Casimir bounds for spins 1/2 and 2 on a pair of 4-rings joined by one bond

Sites 1, 3, 5, 7 have spin s = 1/2; sites 2, 4, 6, 8 have spin s = 2. H = Σ J Sᵢ·Sⱼ over 9 bonds:
J = 1 on 1–2, 1–4, 1–5, 2–3, 3–4, 5–6, 5–8, 6–7, 7–8
Bound E₀, the lowest of its 10,000 energies, by splitting H into solvable pieces.

Bounds are rounded outwards (lower ones down, upper ones up). Gaps, the slack and its shares come from the printed numbers.

If H is a sum of pieces, E₀ is at least the sum of their lowest eigenvalues. S(A) sums the spins on the sites A, so S(A)² = Σ s(s+1) + 2Σ Sᵢ·Sⱼ. Two such spins of sizes a and b, coupled to c (written a ⊗ b → c), have S(A)·S(B) = [c(c+1) − a(a+1) − b(b+1)]/2. Images are under the 8 symmetries generated by (6 8), (2 4) and (1 5)(2 6)(3 7)(4 8).

Minimizing each bond, E₀ ≥ −8×(1/2)×(2 + 1) − (1/2)×(1/2 + 1) = −12.75. That would need S₁·S(2,4,5) = −2×1.5 − 0.75 = −3.75, below its minimum −2.75.

A star is a site with some of its neighbours. A linear program shares the couplings among stars:
  0.5 S₁·S(2,4,5) ≥ −0.5×(1/2)×(9/2 + 1) = −1.375; likewise S₅·S(1,6,8)
  0.5 S₁·S(2,4) ≥ −0.5×(1/2)×(4 + 1) = −1.25; likewise S₅·S(6,8)
  S₃·S(2,4) ≥ −(1/2)×(4 + 1) = −2.5; likewise S₇·S(6,8)
Pairs in several pieces get their full J: 2×0.5 = 1 on 1–2, 1–5 (and pairs equivalent by symmetry). So E₀ ≥ −2×1.375 − 2×1.25 − 2×2.5 = −10.25. Bicliques such as S(1,3)·S(2,4) gain nothing.

Any state's mean energy bounds E₀ from above. A collinear state with 2, 4, 5, 7 down satisfies every bond and gives −8×1 − 0.25 = −8.25. In a coupled state Sᵢ acts as gᵢS(A) (projection theorem), with g = 1 at first. Joining A to B adds the energy K times the product S(A)·S(B), where K = Σ J gᵢgⱼ over the bonds between them:
  Align S(1,3) to 1: g = 1/2.
  Align S(2,4) to 4: g = 1/2.
  Align S(5,7) to 1: g = 1/2.
  Align S(6,8) to 4: g = 1/2.
  S(1,3) with S(2,4), 1 ⊗ 4 → 3: product (12 − 2 − 20)/2 = −5, K = 4×1×(1/2)×(1/2) = 1, energy −5; g scales by (2 − 5)/12 = −1/4 and 5/4.
  S(1,2,3,4) with S(5,7), 3 ⊗ 1 → 4: product (20 − 12 − 2)/2 = 3, K = 1×(−1/8)×(1/2) = −0.0625, energy −0.1875; g scales by (12 + 3)/20 = 3/4 and 1/4.
  S(1…5,7) with S(6,8), 4 ⊗ 4 → 0: product (0 − 20 − 20)/2 = −20, K = 4×1×(1/8)×(1/2) = 0.25, energy −5.
So E₀ ≤ −2×5 − 0.1875 = −10.1875, with S = 0.

method | certified E₀ | relative gap to −10.21565
9 bonds | ≥ −12.750 | 25%
+ 14 stars | ≥ −10.250 | 0.34%
+ 2 bicliques | ≥ −10.250 | 0.34%
+ mixtures of S(A)², S(B)², S(A)·S(B) (0.1 s) | ≥ −10.250 | 0.34%
SDP, ⟨O†O⟩ ≥ 0 for O linear in the spins (10 moments, <0.1 s) | ≥ −17.721 | 73%
SDP, O quadratic (77 moments, 0.1 s) | ≥ −10.21566 | <0.001%
collinear | ≤ −8.250 | 19%
coupled | ≤ −10.187 | 0.28%
diagonalization (blocks ≤ 248, 0.1 s) | −10.21566 to −10.21565 | 0

Uncertified ⟨Sᵢ·Sⱼ⟩, averaged over images, in the ground state (coupled state in brackets): −1.24 (−1.25) on 1–2, −0.24 (−0.19) on 1–5, −1.25 (−1.25) on 2–3. The last split's slack, −10.21565 + 10.25 = 0.03435, divides among its pieces by how far their means in that state (from unrounded correlations) exceed their minima:
piece | mean | minimum | share with images
0.5 S₁·S(2,4,5) | −1.36494 | −1.375 | 59%
0.5 S₁·S(2,4) | −1.2429 | −1.25 | 41%
S₃·S(2,4) | −2.49996 | −2.5 | <0.5%

Diagonalization finds S = 0 for the ground state. It puts other total spins, led by 1, above −10.2014, so at least 0.01425 higher.